Using the spin of an open shell in a 2-RDM bound: 7 electrons in 6 orbitals of the radical [BH]F with its B–H bond stretched to 1.90 Å

The radical BFH (SMILES [BH]F), with its B–H bond stretched from 1.17 to 1.90 Å. We keep 7 electrons in 6 localized ROHF/cc-pVDZ orbitals of the doublet, and freeze the other 8. Filled in the mean field: 1 = sp(F), 2 = p(F), 3 = σ(B–H). Half filled: 4 = σ*(B–H). Empty: 5 = p(B), 6 = σ*′(B–H).

H = Σ h_pq E_pq + ½ Σ (pq|rs)(E_pq E_rs − δ_qr E_ps), where E_pq = a_p†a_q + b_p†b_q, and a and b annihilate up and down electrons. Our bounds are for this finite model, defined by these rounded integrals, with h_pq = h_qp, (pq|rs) = (qp|rs) = (rs|pq) and all others zero. Repulsion integrals under 5 were replaced by their mean field. All energies are in millihartree.
h11 = −4322, h22 = −3830, h33 = −2210, h44 = −2106, h55 = −2321, h66 = −2104, h13 = −4, h14 = −58, h16 = −3, h25 = 354, h34 = −138, h36 = −224, h46 = 175
(11|11) = 1026, (11|22) = 795, (11|33) = 223, (11|44) = 258, (11|55) = 348, (11|66) = 295, (22|22) = 832, (22|33) = 250, (22|44) = 285, (22|55) = 392, (22|66) = 322, (33|33) = 456, (33|44) = 371, (33|55) = 363, (33|66) = 434, (44|44) = 425, (44|55) = 386, (44|66) = 383, (55|55) = 478, (55|66) = 392, (66|66) = 467
(12|12) = 99, (14|14) = 7, (15|15) = 16, (16|16) = 10, (25|25) = 59, (34|34) = 91, (35|35) = 44, (36|36) = 93, (45|45) = 41, (46|46) = 77, (56|56) = 22
(11|13) = 11, (11|14) = 38, (11|16) = 9, (11|25) = −157, (11|34) = 24, (11|36) = 36, (11|46) = −55, (22|14) = 20, (22|16) = 5, (22|25) = −143, (22|34) = 32, (22|36) = 45, (22|46) = −58, (33|14) = −5, (33|16) = −8, (33|25) = 28, (33|34) = −25, (33|36) = 22, (33|46) = 49, (44|13) = −5, (44|14) = −11, (44|25) = 24, (44|34) = 52, (44|36) = 8, (44|46) = −26, (55|13) = −9, (55|14) = −6, (55|25) = 23, (55|34) = 72, (55|36) = 77, (55|46) = −44, (66|13) = −5, (66|16) = −7, (66|25) = 18, (66|34) = −15, (66|36) = 29, (66|46) = 21
(12|15) = −36, (14|16) = −6, (14|25) = −9, (15|35) = −8, (15|45) = −8, (16|34) = 6, (16|46) = −7, (23|35) = 9, (23|45) = 7, (24|35) = 6, (24|45) = 7, (25|34) = 9, (25|36) = 9, (34|36) = 51, (34|46) = −65, (35|45) = 34, (35|56) = 21, (36|46) = −39

How cheaply can we narrow the window on the energy E of the lowest doublet, and how much comes from its spin alone? The variational 2-RDM (two-electron reduced density matrix) lower bound, or bootstrap, is a semidefinite program. Its unknowns are the one- and two-body moments (expectation values), and it minimizes ⟨H⟩ under conditions that the true state meets. The moments that it finds, the minimizer, need not be those of any state. They can be taken real, and averaged over spin rotations and the changes of orbitals' signs that leave H unchanged. For an open shell, averaging over rotations makes the program smaller but the bound weaker. We start with the sum rules ⟨N⟩ = 7, ⟨E_pq N⟩ = 7⟨E_pq⟩ and ⟨S²⟩ = ¾, and with ⟨O†O⟩ ≥ 0 for every O that removes two electrons (the P condition), adds two (Q) or moves one (G). Our plan from the start is to take the state with Sz = S in place of the average over rotations. In the first step we compare that with some cheap conditions, and then we set a target for the gap. At each later step we try further conditions, going on to larger ones, up to a limit, if none gains much. We shortlist them by their results, and from that list keep the cheapest that meets the target, or else the cheapest that gains at least two thirds as much as the best.

For orbital 1, say, α1 = a1†a1, β1 = b1†b1, α1′ = 1 − α1, n1 = E11, m1 = 2 − n1, S1 is its spin, and z1, s1 and d1 project on zero, single and double occupation. A configuration lists the number of electrons in each orbital. The upper bound comes from a trial state, here the lowest doublet eigenvector, at −13953.228. Its main configurations, with their weights rounded down, are 222100 92.8%, 221101 3.1%, 220102 1.4%, 221020 0.62%, 220201 0.50%, 220120 0.38%. Numbers are computed in floating point unless they are called proved. Proved bounds are rounded outwards. Unproved energies and gains can be off by 1 in their last digit, as we round them so that they add up. Working uses the printed numbers, an expectation value given without working uses the unrounded moments, and a 0 may be a small number rounded.

Step 1. P, Q and G give −13957.262, which leaves a gap of 4.034. We show a few of the moments, rounded, in units of 10⁻⁴. We mostly pick ones that differ a lot from the trial state's, or that a test below depends on.
moment | meaning | trial state | minimizer
d5 | p(B) doubly occupied | 124 | 159
z3 | σ(B–H) empty | 243 | 378
n5n6 | electrons in p(B) times electrons in σ*′(B–H) | 19 | 232
S4·S5 | spin correlation of σ*(B–H) and p(B) | 0 | 30
S5·S6 | spin correlation of p(B) and σ*′(B–H) | 0 | 39
E52² | a pair from p(F) to p(B) | −773 | −1040
E63² | a pair from σ(B–H) to σ*′(B–H) | −2340 | −2724
Against the trial state, the minimizer changes the terms of H that move no electrons by +4.04. Among the others, it saves most on moving a pair from σ(B–H) to σ*′(B–H) (−3.57), then a pair from p(F) to p(B) (−1.58), then a pair from σ(B–H) to p(B) (−1.56).

In this step we search separately for inequalities that involve the total spin, and reserve up to two numbered tests for them, even if other kinds of test promise more. To find the other numbered tests, we scan thousands of simple inequalities and equations at the minimizer, and pick a few that it breaks, favouring short ones with a large estimated gain.

(1) While p(B) holds one electron, the other orbitals have spin 0 or 1, to make ½ in all. Then S5·S = ½(S² + S5² − (S − S5)²) is ¾ or −¼. So S5·S ≤ ¾ s5.
⟨S5·S⟩ = ⟨¾ s5 + S1·S5 + S2·S5 + S3·S5 + S4·S5 + S5·S6⟩ = ¾(30) + 0 + (−4) + 3 + 30 + 39 = 90.5
⟨¾ s5 − S5·S⟩ = ¾(30) − 90.5 = −68, which is impossible. The trial state gives 2.3.

(2) Let T = S2 + S5, the spin of p(F) and p(B), and R = S − T. They must couple to spin ½, so T·S = ½(S² + T² − R²) is 0 if T² = 0, and otherwise has these ranges: T² = ¾, −¼ to ¾; T² = 2, −½ to 1. So T² − T·S ≥ 0.
⟨T·R⟩ = ⟨S1·S2 + S2·S3 + S2·S4 + S2·S6 + S1·S5 + S3·S5 + S4·S5 + S5·S6⟩ = 0 + 1 + (−1) + 10 + 0 + 3 + 30 + 39 = 82
With T·S = T² + T·R, ⟨T² − T·S⟩ = ⟨−T·R⟩ = −82, which is impossible. The trial state gives 4.6.

(3) The spin of σ*′(B–H) can couple to p(B) only while that holds one electron, and S5·S6 is −¾ in a singlet and ¼ in a triplet. So S5·S6 ≤ ¼ s5.
⟨¼ s5 − S5·S6⟩ = ¼(30) − 39 = −31.5, which is impossible. The trial state gives 2.6.

Erdahl's T1 condition is ⟨O†O + OO†⟩ ≥ 0 for any sum O of products of three annihilators. The three-body terms cancel. T2 is like T1, but for products of a creator followed by two annihilators. T2′ extends T2 by letting each of its two squares add its own single annihilators, on any of the same orbitals, to O. Braces limit O to some orbitals. Three sets in braces give the orbitals for each of O's three factors. Doublet or quartet limits O to that spin. We can ask that a few orbitals have a positive reduced density matrix, with only the electron numbers and spins that the other orbitals can complete. Its higher moments are new unknowns, shared with any other condition on those orbitals.
A condition's cost is its number of Lagrange multipliers: one for an equation or inequality, and r(r + 1)/2 for each spin block with r rows, which makes 2034 for P, Q and G. Its least eigenvalue is that of its matrix at the current minimizer, in the moments' units, with a row for each distinct product of operators. Its gain is the rise in the bound when we add it and solve again. A density matrix has a row for each allowed state. Higher moments are chosen to make the least eigenvalue as large as possible, even where kept conditions share them.
Instead of averaging over rotations, we can take the member |ψ⟩ of the multiplet with Sz = S. Its up and down moments are then separate unknowns, the sum rules say that N↑ − 4, N↓ − 3 and S₊ = Σ a_p†b_p annihilate it, and each block has one change in Sz instead of one spin.
To search for good orbitals for a type of condition, we estimate the gains of many choices, solve with up to three of the most promising, and list the best. Other candidates may just take the orbitals of a numbered test. In all we solve with 12 conditions, and list 11.
condition | cost | least eigenvalue | gain
(1) alone | 1 | – | 0.324
(3) alone | 1 | – | 0.129
(2) alone | 1 | – | 0.319
(1) for every choice of orbitals | 6 | – | 0.329
(2) for every choice of orbitals | 15 | – | 0.375
density matrix of {5,6} | 15 | −16 | 0.129
density matrices of {3,4,5}, {3,4,6} and {4,5,6} | 312 | −11 | 2.842
doublet T1 on {3,5,6}{4,5,6}{2,3,4,6} | 595 | −83 | 2.763
T2′ on {3,4,6} | 606 | −171 | 2.035
T1 on {3,5,6}{4,5,6}{2,3,4,6} | 650 | −83 | 2.763
P, Q and G for Sz = S | 5772 | – | 3.207
Taking Sz = S gains most in this table, but we put a low cap on the others' cost. Adding all of T1 instead would gain 3.148 at a cost of 2695. As planned, we take Sz = S from now on, and the gap falls to 0.827. We set a target of 0.07.

Step 2.
moment | meaning | trial state | minimizer
m2m3 | holes in p(F) times holes in σ(B–H) | 7 | 54
m2n5 | holes in p(F) times electrons in p(B) | 72 | 108
α4 − β4 | spin density of σ*(B–H) | 9382 | 9373
α5 − β5 | spin density of p(B) | 7 | 12
E52² | a pair from p(F) to p(B) | −773 | −883

The negative eigenvalues of the whole T1 matrix, over spin orbitals, add up to −316 in those units, with most weight on products of the orbitals 345 (12%), 356 (11%), 256 (9%) and 335 (7%). Those of T2 add up to −1409, led by 3†26 (5%), 3†25 (4%), 6†35 (3%) and 3†36 (3%).

(4) This tests the amplitude for moving an electron from σ*(B–H) to σ*′(B–H) with the T1 operators u = b2b5a6, v = b2b3a5 and w = b2a4b5, writing (u,v) for ⟨u†v + vu†⟩.
(u,u) = ⟨β2β5α6 + β2′β5′α6′⟩ = ⟨β2′ − β2′β5 − β2′α6 + β5α6⟩ = 32 − 28 − 22 + 17 = −1, which is already impossible
(v,v) = ⟨β2β3α5 + β2′β3′α5′⟩ = ⟨α5 + β2′β3′ − β2′α5 − β3′α5⟩ = 143 + 12 − 30 − 123 = 2
(w,w) = ⟨β2α4β5 + β2′α4′β5′⟩ = ⟨β2′ − β2′α4 − β2′β5 + α4β5⟩ = 32 − 21 − 28 + 61 = 44
(u,v) = ⟨a6†b5†b3a5⟩ = −5
(u,w) = ⟨a6†a4β2′ − a6†a4β5⟩ = −5 − 18 = −23
(v,w) = ⟨−a4†b5†b3a5⟩ = 1
For O = 3u + v + w, (O,O) = 9(−1) + 2 + 44 + 6(−5) + 6(−23) + 2(1) = −129, which is impossible. The trial state gives 37. Mixing in 129/166 ≈ 78% of the trial state would repair it, so alone it can close at most that much of the gap.

(5) In a doublet, the spins of σ(B–H) and σ*(B–H) are correlated equally along every axis, since S3·S4 − 3 S3z S4z has spin 2, which can't couple ½ to ½.
⟨S3·S4 − 3 S3z S4z⟩ = ⟨½ α3′α4 − ½ β3′α4 − ½ α3′β4 − a3†b4†b3a4 + ½ β3′β4⟩ = ½(273) − ½(333) − ½(57) − 100 + ½(301) = −8, which is impossible.

Spin-resolved P, Q and G count only the part of O|ψ⟩ whose spin equals its Sz = M ≥ 0. With O′ = [S₊, O] and O″ = [S₊, O′], its squared norm is ⟨O†O⟩ − ⟨O′†O′⟩/(2M + 2) + ⟨O″†O″⟩/(2(2M + 2)(2M + 3)). The quadrupole sum rules say that all two-body operators of spin 2 have zero expectation in a doublet.
We solve with 14 conditions, and list 10.
condition | cost | least eigenvalue | gain
(4) alone | 1 | – | 0.065
density matrix of {5,6} | 26 | – | 0.005
T1 on {2}{5}{3,4,6} | 102 | −13 | 0.091
T2 on {5,6} | 116 | −4.5 | 0.005
quadrupole sum rules | 120 | – | 0.159
T2 on {2,5}†{5}{3,4,6} | 384 | −16 | 0.074
T1 on {3,5}{3,4,5}{4,5,6} | 440 | −17 | 0.256
spin-resolved P | 786 | −13 | 0.033
spin-resolved Q | 786 | −5.2 | 0.058
spin-resolved G | 3294 | −19 | 0.229
We keep T1 on {3,5}{3,4,5}{4,5,6}, and the gap falls to 0.571.

Step 3.
moment | meaning | trial state | minimizer
m2m3 | holes in p(F) times holes in σ(B–H) | 7 | 38
m2n6 | holes in p(F) times electrons in σ*′(B–H) | 5 | 33
α4 − β4 | spin density of σ*(B–H) | 9382 | 9377
α5 − β5 | spin density of p(B) | 7 | 12
E52² | a pair from p(F) to p(B) | −773 | −844

The negative eigenvalues of T1 add up to −172, led by 345 (10%), 256 (9%), 356 (9%) and 245 (7%). Those of T2 add up to −791, led by 3†26 (5%), 3†25 (4%), 3†24 (4%) and 5†25 (3%).

(6) This tests the amplitude for moving an electron from σ*(B–H) to σ*′(B–H) with the T1 operators u = b2b5a6, v = b2a4b5, w = b3b4a6 and x = a3b3b4.
(u,u) = ⟨β2β5α6 + β2′β5′α6′⟩ = ⟨β2′ − β2′β5 − β2′α6 + β5α6⟩ = 5
(v,v) = ⟨β2α4β5 + β2′α4′β5′⟩ = ⟨β2′ − β2′α4 − β2′β5 + α4β5⟩ = 41
(w,w) = ⟨β3β4α6 + β3′β4′α6′⟩ = ⟨β3′ − β3′β4 − β3′α6 + β4α6⟩ = 164
(x,x) = ⟨α3β3β4 + α3′β3′β4′⟩ = ⟨β4 + α3′β3′ − α3′β4 − β3′β4⟩ = 193
(u,v) = ⟨a6†a4β2′ − a6†a4β5⟩ = −19
(u,w) = ⟨b2†b5†b4b3⟩ = −19
(u,x) = 0
(v,w) = 0
(v,x) = 0
(w,x) = ⟨−a6†a3β3′ + a6†a3β4⟩ = 115
For O = 11u + 4v + 2w − x, (O,O) = 121(5) + 16(41) + 4(164) + 193 + 88(−19) + 44(−19) − 22(0) + 16(0) − 8(0) − 4(115) = −858, which is impossible. The trial state gives 72.

We solve with 13 conditions, and list 10.
condition | cost | least eigenvalue | gain
(6) alone | 1 | – | 0.030
(6) with any coefficients | 10 | −6.1 | 0.031
T2 on {2}†{2}{3,4} | 48 | −1.5 | 0.001
T2 on {2,4} | 116 | −0.48 | 0.000
quadrupole sum rules | 120 | – | 0.078
density matrix of {3,4,6} | 218 | – | 0.072
T1 on {6}{2,5}{3,4,6} | 230 | −7.0 | 0.070
spin-resolved Q | 786 | −4.4 | 0.024
spin-resolved P | 786 | −2.4 | 0.009
spin-resolved G | 3294 | −12 | 0.126
We keep spin-resolved G, and the gap falls to 0.445.

Step 4. The unit is now 10⁻⁵.
moment | meaning | trial state | minimizer
m2m3 | holes in p(F) times holes in σ(B–H) | 75 | 328
m2n6 | holes in p(F) times electrons in σ*′(B–H) | 53 | 280
α4 − β4 | spin density of σ*(B–H) | 93823 | 93773
α5 − β5 | spin density of p(B) | 75 | 107
E52² | a pair from p(F) to p(B) | −7727 | −8347
Against the trial state, the minimizer changes the terms of H that move no electrons by +0.82. Among the others, it saves most on moving a pair from p(F) to p(B) (−0.37), then two electrons from p(F) and σ(B–H) to p(B) and σ*′(B–H) (−0.17), then an electron from p(F) to p(B) (−0.16).

The negative eigenvalues of T1 add up to −1152, led by 345 (12%), 356 (11%), 256 (9%) and 245 (6%). Those of T2 add up to −5054, led by 3†26 (6%), 3†24 (4%), 3†25 (4%) and 5†35 (3%).

(7) In a doublet, the spins of σ*(B–H) and p(B) are correlated equally along every axis, since S4·S5 − 3 S4z S5z has spin 2, which can't couple ½ to ½.
⟨S4·S5 − 3 S4z S5z⟩ = ⟨−½ α4α5 + ½ β4α5 + ½ α4β5 − a4†b5†b4a5 − ½ β4β5⟩ = −½(629) + ½(95) + ½(552) − (−7) − ½(61) = −14.5, which is impossible.

We solve with 17 conditions, and list 10.
condition | cost | least eigenvalue | gain
T1 on {2,5}{2,5}{3,4} | 116 | −19 | 0.017
T2 on {1,2} | 116 | 11 | 0.000
quadrupole sum rules | 120 | – | 0.066
density matrix of {3,4,6} | 218 | – | 0.045
T2 on {2,3,4}†{2}{4,5} | 384 | −31 | 0.021
T1 on {3,4,5,6} | 620 | −25 | 0.041
T2 on {2,5}†{2,5}{3,4} | 672 | −35 | 0.053
spin-resolved P | 786 | −18 | 0.009
spin-resolved Q | 786 | −9.2 | 0.011
T1 on {3,6}{2,4,6}{2,5,6} | 1212 | −67 | 0.146
We keep T1 on {3,6}{2,4,6}{2,5,6}, and the gap falls to 0.299.

Step 5.
moment | meaning | trial state | minimizer
m2n5 | holes in p(F) times electrons in p(B) | 719 | 844
m2n6 | holes in p(F) times electrons in σ*′(B–H) | 53 | 241
α4 − β4 | spin density of σ*(B–H) | 93823 | 93771
α5 − β5 | spin density of p(B) | 75 | 104
E52² | a pair from p(F) to p(B) | −7727 | −8173

The negative eigenvalues of T1 add up to −602, led by 345 (13%), 335 (8%), 255 (8%) and 245 (7%). Those of T2 add up to −2674, led by 3†26 (7%), 3†25 (4%), 5†36 (4%) and 4†26 (3%).

(8) This tests the amplitude for moving an electron from σ(B–H) to σ*(B–H) with the T1 operators u = a2b4b5, v = b2a4b5, w = b2b5a6 and x = b2a3b5.
(u,u) = ⟨α2β4β5 + α2′β4′β5′⟩ = ⟨α2′ − α2′β4 − α2′β5 + β4β5⟩ = 67
(v,v) = ⟨β2α4β5 + β2′α4′β5′⟩ = ⟨β2′ − β2′α4 − β2′β5 + α4β5⟩ = 405
(w,w) = ⟨β2β5α6 + β2′β5′α6′⟩ = ⟨β2′ − β2′β5 − β2′α6 + β5α6⟩ = 84
(x,x) = ⟨β2α3β5 + β2′α3′β5′⟩ = ⟨β5 + β2′α3′ − β2′β5 − α3′β5⟩ = 646
(u,v) = ⟨−a2†b4†b2a4⟩ = −44
(u,w) = ⟨a6†b2†b4a2⟩ = −24
(u,x) = ⟨−a2†b4†b2a3⟩ = −24
(v,w) = ⟨a6†a4β2′ − a6†a4β5⟩ = −173
(v,x) = ⟨−a4†a3β2′ + a4†a3β5⟩ = −470
(w,x) = ⟨a6†a3β2′ − a6†a3β5⟩ = 189
For O = 2u + 2v + 2w + x, (O,O) = 4(67) + 4(405) + 4(84) + 646 + 8(−44) + 8(−24) + 4(−24) + 8(−173) + 4(−470) + 4(189) = −278, which is impossible. The trial state gives 126. So alone it can close at most 278/404 ≈ 69% of the gap.

We solve with 17 conditions, and list 12.
condition | cost | least eigenvalue | gain
(8) alone | 1 | – | 0.009
T1 on {2}{5}{3,4,6} | 102 | −25 | 0.011
T2 on {1,2} | 116 | 11 | 0.000
quadrupole sum rules | 120 | – | 0.039
T2 on {2}†{2}{1,3,4,6} | 176 | −6.3 | 0.001
density matrix of {3,4,6} | 218 | – | 0.038
T1 on {5}{2,5}{1,3,4,6} | 292 | −40 | 0.027
spin-resolved Q | 786 | −11 | 0.012
spin-resolved P | 786 | −2.3 | 0.002
density matrices of {1,3,6}, {2,3,4}, {2,4,5} and {3,4,6} | 872 | – | 0.052
T1 on {2,3,4,5,6} | 2660 | −72 | 0.156
T2′ on {2,5}†{3,4,5}{2,3,4,5} | 2706 | −10 | 0.009
We keep T1 on {2,3,4,5,6}, and the gap falls to 0.143.

Step 6.
moment | meaning | trial state | minimizer
m2n6 | holes in p(F) times electrons in σ*′(B–H) | 53 | 79
n5n6 | electrons in p(B) times electrons in σ*′(B–H) | 186 | 229
α4 − β4 | spin density of σ*(B–H) | 93823 | 93805
α5 − β5 | spin density of p(B) | 75 | 89
E41E52 | electrons from sp(F) to σ*(B–H) and from p(F) to p(B) | 959 | 1289

The negative eigenvalues of T1 add up to −127, led by 255 (14%), 356 (8%), 146 (8%) and 245 (6%). Those of T2 add up to −703, led by 5†36 (4%), 2†25 (4%), 3†34 (3%) and 5†25 (3%).

(9) In a doublet, the spins of sp(F) and σ*(B–H) are correlated equally along every axis, since 3 S1z S4z − S1·S4 has spin 2, which can't couple ½ to ½.
⟨3 S1z S4z − S1·S4⟩ = ⟨−½ α1′α4 + ½ β1′α4 + ½ α1′β4 + a1†b4†b1a4 − ½ β1′β4⟩ = −½(12) + ½(15) + ½(2) + 0 − ½(12) = −3.5, which is impossible.

We solve with 14 conditions, and list 10.
condition | cost | least eigenvalue | gain
quadrupole sum rules | 120 | – | 0.023
density matrix of {3,4,6} | 218 | – | 0.011
spin-resolved P | 786 | −0.73 | 0.001
spin-resolved Q | 786 | −5.0 | 0.008
density matrices of {1,3,6}, {2,3,4}, {2,4,5} and {3,4,6} | 872 | – | 0.017
T2 on {1,2,3} | 1422 | 4.2 | 0.000
T2 on {2,5}†{2,5}{1,3,4,6} | 2624 | −5.5 | 0.007
T1 on {1,2,3,4,5} | 2660 | −10 | 0.019
T2 on {2,3,5}†{2,5}{3,4,5,6} | 4884 | −4.6 | 0.006
T1 on {3,4,5}{2,4,5,6}{1,2,3,5,6} | 6386 | −10 | 0.054
We keep T1 on {3,4,5}{2,4,5,6}{1,2,3,5,6}, and the gap falls to 0.089.

We stop here, at our limit of six steps.

The bound falls short of the target. All three spin-resolved conditions and the quadrupole sum rules, in place of our additions, would leave 0.444. Leaving out each addition in turn would lose 0.000, 0.011, 0.000, 0.003 and 0.054. For comparison, P, Q and G for Sz = S would leave 0.074 with all of T1 at a cost of 8610, or 0.004 with all of T2′ at a cost of 109632.

For the conditions that we kept, the Lagrange multipliers write H as a constant plus terms with nonnegative expectation values (a sum-of-squares certificate, too long to print). Rounding them and the trial state, checking in exact arithmetic and rounding the result outwards proves −13953.318 ≤ E ≤ −13953.228.
Evaluating the certificate in the trial state shows where the remaining gap is, rounded so as to add up: 0.002 in P, 0.011 in Q, 0.005 in G, 0.033 in spin-resolved G, 0.005 in T1 on {2,3,4,5,6} and 0.033 in T1 on {3,4,5}{2,4,5,6}{1,2,3,5,6}. The other conditions have under 0.001 each.